BeB⁸⁺ at a bond length of 0.4: a lower bound from the local energy, built term by term

An electron moves around two fixed nuclei on the z axis: A, of charge 5, at z = −0.2, and B, of charge 4, at z = 0.2. The boron nucleus is A, not B. The electron's distances are a from A and b from B. E is the ground-state energy. In atomic units, without the constant Coulomb energy between A and B,
  H = −∇²/2 + V, with V = −5/a − 4/b.
A large variational calculation gives E ≈ −23.6986 (computed), and the continuum starts at 0. The task is to prove a lower bound without a basis set.

The configurations are |a − b| ≤ 0.4 ≤ a + b. Let c = (a² + b² − 0.16)/(2ab), the cosine of the angle between the directions to A and B. The lowest state is unique and has no nodes, so it is a function of a and b. With Δ = ∇²,
  |∇a|² = 1, |∇b|² = 1, ∇a·∇b = c, Δa = 2/a, Δb = 2/b.

The local energy of φ = exp(−S) is
  W = Hφ/φ = V + ΔS/2 − |∇S|²/2.
For any state ψ of this form, integration by parts gives ⟨ψ|H − W|ψ⟩ = ∫|∇ψ − ψ∇φ/φ|²/2 ≥ 0, so E ≥ inf W (Barta's inequality). Here S must be finite inside the region. It may have cusps, but no kink across a surface, which would add a delta function to W. W is concave in the coefficients of S, so optimizing them is a convex problem with one constraint for each configuration, and only a few constraints are active. Adding a multiple of f to S changes W at the rate Δf/2 − ∇S·∇f. It can raise the best bound by at most its coefficient times the sum of these rates, weighted by the active constraints' Lagrange multipliers. Limits are for ε → 0⁺. Where W diverges, the constraint is that its leading coefficient is not negative, and the rates are those of that coefficient. The rates use the printed coefficients. Multipliers and optimized values are only computed. The multipliers add up to 1, apart from those where W diverges, and negligible ones are left out. “Proved” means that W ≥ the bound, with its denominators cleared, was verified rigorously for all configurations by Bernstein subdivision. Proved bounds are rounded down, and the gaps and their percentages come from the bounds and E as printed.

Start with S = αa + βb, for which
  W = (α − 5)/a + (β − 4)/b − α²/2 − β²/2 − αβc.
With β = 4 and α = 5, E ≥ −40.5 is proved, which leaves a gap of 17 to the computed E.
At the optimum, the active constraints are:
  (1) a = 0.2, b = 0.6 (on the axis, on the side of A): W = −α²/2 − αβ − β²/2 + 5α + 5β/3 − 95/3, multiplier 1
  (2) a = 0.4 + ε, b = ε (at B): εW → β − 4, multiplier 7.3
  (3) a = ε, b = 0.4 + ε (at A): εW → α − 5, multiplier 4
Constraint (1) lies on a = b − 0.4, where
  W = (β − 4)/b − (α + β)²/2 + 5(α − 5)/(5b − 2).

Each new term comes from a scan of simple ones, with constants sized from the variational wave function. Every candidate in turn is added, with all the coefficients roughly optimized, and one is picked by how much of the gap it closes, with a penalty for a long Δf. The other candidates shown are sampled afterwards, favouring those that gain, but leaving out any that beat it or nearly tie. Pairs of the candidates shown are tried too, though some may be skipped. A pair is kept only if it looks clearly better than those tried that include the term picked and have no tiny coefficient. The search also tries dropping a term that it added earlier, or changing any constant in it. These tries are reported only when they are adopted.

Round 1. About 40 candidates are tried for a term γf, including these:
  f = ln(1.4 + a − b), Δf = 2/(a(1.4 + a − b)) − 2/(b(1.4 + a − b)) + 2(c − 1)/(1.4 + a − b)².
  f = 1/(a + b), Δf = −8/(25ab(a + b)³).
  f = ln(2 + a + b), Δf = 2/(a(2 + a + b)) + 2/(b(2 + a + b)) − 2(1 + c)/(2 + a + b)².
  f = b²/(0.05 + b²), Δf = −40(20b² − 3)/(1 + 20b²)³.
  f = (a − b)⁴, Δf = 8(a − b)³/a − 8(a − b)³/b + 24(1 − c)(a − b)².
Two more from the sample are left out, because their weighted sums of rates are unreliable.
With all the coefficients optimized again:
  f | rates at (1), (2), (3) | weighted sum | best γ | bound
  ln(1.4 + a − b) | 3.3, −0.56, 1 | 3.2 | 7.3 | −26.0
  1/(a + b) | 26, −6.3, −6.3 | −45 | no gain (meaning under about 1% of what is left to gain)
  ln(2 + a + b) | −4.3, 0.42, 0.42 | 0.45 | no gain
  b²/(0.05 + b²) | −3.4, 0, 0 | −3.4 | no gain
  (a − b)⁴ | −0.85, −0.26, −0.26 | −3.8 | −6.5 | −28.2
Keep ln(1.4 + a − b), so that S = αa + βb + γ ln(1.4 + a − b).
With γ = 7, β = 8 and α = −1.3, E ≥ −26.2 is proved, which leaves a gap of 2.5.
At the optimum, the active constraints are:
  (1) a = 0.159, b = 0.418 (on the side of A): multiplier 0.84
  (2) a = 0.49, b = 0.09 (on the axis, on the side of B): multiplier 0.16
Constraint (2) lies on a = 0.4 + b, where
  W = (9β − 5γ − 36)/(9b) − (α + β)²/2 + 5(9α + 5γ − 45)/(9(2 + 5b)).

Round 2. About 40 candidates are tried for a term δf, including these:
  f = ab/(0.5 + a + b), Δf = 2a/(b(0.5 + a + b)) + 2b/(a(0.5 + a + b)) + 2c/(0.5 + a + b) − 2a(2 + c)/(0.5 + a + b)² − 2b(2 + c)/(0.5 + a + b)² + 4ab(1 + c)/(0.5 + a + b)³.
  f = ln(1 + b), Δf = 2/(b(1 + b)) − 1/(1 + b)².
  f = ln(0.2 + a + b), Δf = 2/(a(0.2 + a + b)) + 2/(b(0.2 + a + b)) − 2(1 + c)/(0.2 + a + b)².
  f = ab/(a + b), Δf = −2(4ab − 25a⁴ − 25a³b − 25ab³ − 25b⁴)/(25ab(a + b)³).
  f = b/(1 + a), Δf = 2/(b(1 + a)) − 2b/(a(1 + a)²) − 2c/(1 + a)² + 2b/(1 + a)³.
  f = ln(0.7 + a − b), Δf = 2/(a(0.7 + a − b)) − 2/(b(0.7 + a − b)) + 2(c − 1)/(0.7 + a − b)².
With all the coefficients optimized again:
  f | rates at (1), (2) | weighted sum | best δ | bound
  ab/(0.5 + a + b) | −0.018, 1.7 | 0.26 | 2.7 | −25.56
  ln(1 + b) | −0.90, 3.6 | −0.18 | −0.35 | −26.03
  ln(0.2 + a + b) | −2.2, −3.6 | −2.4 | −0.17 | −25.67
  ab/(a + b) | −0.435, 2.22 | −0.010 | no gain
  b/(1 + a) | −1.0, 2.7 | −0.41 | −0.91 | −25.75
  ln(0.7 + a − b) | 0.53, −8.2 | −0.87 | −1.4 | −24.85
Keep ln(0.7 + a − b), so that S = αa + βb + γ ln(1.4 + a − b) + δ ln(0.7 + a − b).
With δ = −1.4, γ = 13.95, β = 10.6 and α = −4.16, E ≥ −24.89 is proved, which leaves a gap of 1.2.
At the optimum, the active constraints are:
  (1) a = 0.206, b = 0.381 (on the side of A): multiplier 0.78
  (2) a = 0.094, b = 0.494 (on the axis, on the side of A): multiplier 0.11
  (3) a = 0.49, b = 0.09 (on the axis, on the side of B): multiplier 0.11

Round 3. About 40 candidates are tried for a term ηf, including these:
  f = ln(0.2 + a + b).
  f = ln(0.5 + a − b), Δf = 2/(a(0.5 + a − b)) − 2/(b(0.5 + a − b)) + 2(c − 1)/(0.5 + a − b)².
  f = b²/(0.2 + b²), Δf = −10(5b² − 3)/(1 + 5b²)³.
  f = ab/(2 + a + b), Δf = 2a/(b(2 + a + b)) + 2b/(a(2 + a + b)) + 2c/(2 + a + b) − 2a(2 + c)/(2 + a + b)² − 2b(2 + c)/(2 + a + b)² + 4ab(1 + c)/(2 + a + b)³.
  f = (a − b)⁴.
With all the coefficients optimized again:
  f | rates at (1), (2), (3) | weighted sum | best η | bound
  ln(0.2 + a + b) | −2.0, −3.5, −2.9 | −2.3 | −0.19 | −24.44
  ln(0.5 + a − b) | −7.7, 86, −10 | 2.4 | 0.34 | −24.42
  b²/(0.2 + b²) | −1.2, −5.6, 7.8 | −0.69 | −0.24 | −24.77
  ab/(2 + a + b) | −0.033, 0.86, 0.96 | 0.17 | 2.0 | −24.50
  (a − b)⁴ | 0.30, −2.2, −2.3 | −0.26 | −1.2 | −24.65
Keep ln(0.5 + a − b), so that S = αa + βb + γ ln(1.4 + a − b) + δ ln(0.7 + a − b) + η ln(0.5 + a − b).
With η = 0.3, δ = −3.4, γ = 19.66, β = 12.27 and α = −5.97, E ≥ −24.44 is proved, which leaves a gap of 0.74.
At the optimum, the active constraints are:
  (1) a = 0.242, b = 0.346 (on the side of A): multiplier 0.68
  (2) a = 0.115, b = 0.476 (on the side of A): multiplier 0.23
  (3) a = 0.495, b = 0.095 (on the axis, on the side of B): multiplier 0.09

Round 4. About 40 candidates are tried for a term ζf, including these:
  f = ln(0.3 + a²), Δf = 6/(0.3 + a²) − 4a²/(0.3 + a²)².
  f = b²/(0.2 + b²).
  f = 1/(a² + b²), Δf = −12/(a² + b²)² + 8a²/(a² + b²)³ + 8b²/(a² + b²)³ + 16abc/(a² + b²)³.
  f = ln(0.2 + a + b).
  f = ln(1 + b).
  f = ln(1 + a), Δf = 2/(a(1 + a)) − 1/(1 + a)².
With all the coefficients optimized again:
  f | rates at (1), (2), (3) | weighted sum | best ζ | bound
  ln(0.3 + a²) | 1.4, 4.9, −7.6 | 1.4 | 0.13 | −24.32
  b²/(0.2 + b²) | −0.46, −4.2, 7.5 | −0.60 | −0.20 | −24.37
  1/(a² + b²) | 73, 94, 110 | 81 | 0.0015 | −24.31
  ln(0.2 + a + b) | −1.7, −2.9, −3.3 | −2.1 | −0.20 | −24.01
  ln(1 + b) | 0.0053, −2.1, 3.4 | −0.17 | −0.79 | −24.35
  ln(1 + a) | −0.60, 2.0, −3.1 | −0.23 | −0.78 | −24.32
Keep ln(0.2 + a + b), so that S = αa + βb + γ ln(1.4 + a − b) + δ ln(0.7 + a − b) + η ln(0.5 + a − b) + ζ ln(0.2 + a + b).
With ζ = −0.2, η = 0.3, δ = −3.4, γ = 19.53, β = 12.426 and α = −5.616, E ≥ −24.02 is proved, which leaves a gap of 0.32.

In all, S = −5.616a + 12.426b + 19.53 ln(1.4 + a − b) − 3.4 ln(0.7 + a − b) + 0.3 ln(0.5 + a − b) − 0.2 ln(0.2 + a + b)
gives E ≥ −24.02. The gap is 1.9% of the first one, and 1.4% of the binding energy. Optimized, all the terms give −24.01, and leaving out one that was added earlier would give:
  without ln(1.4 + a − b): −26.1
  without ln(0.7 + a − b): −24.92
  without ln(0.5 + a − b): −24.44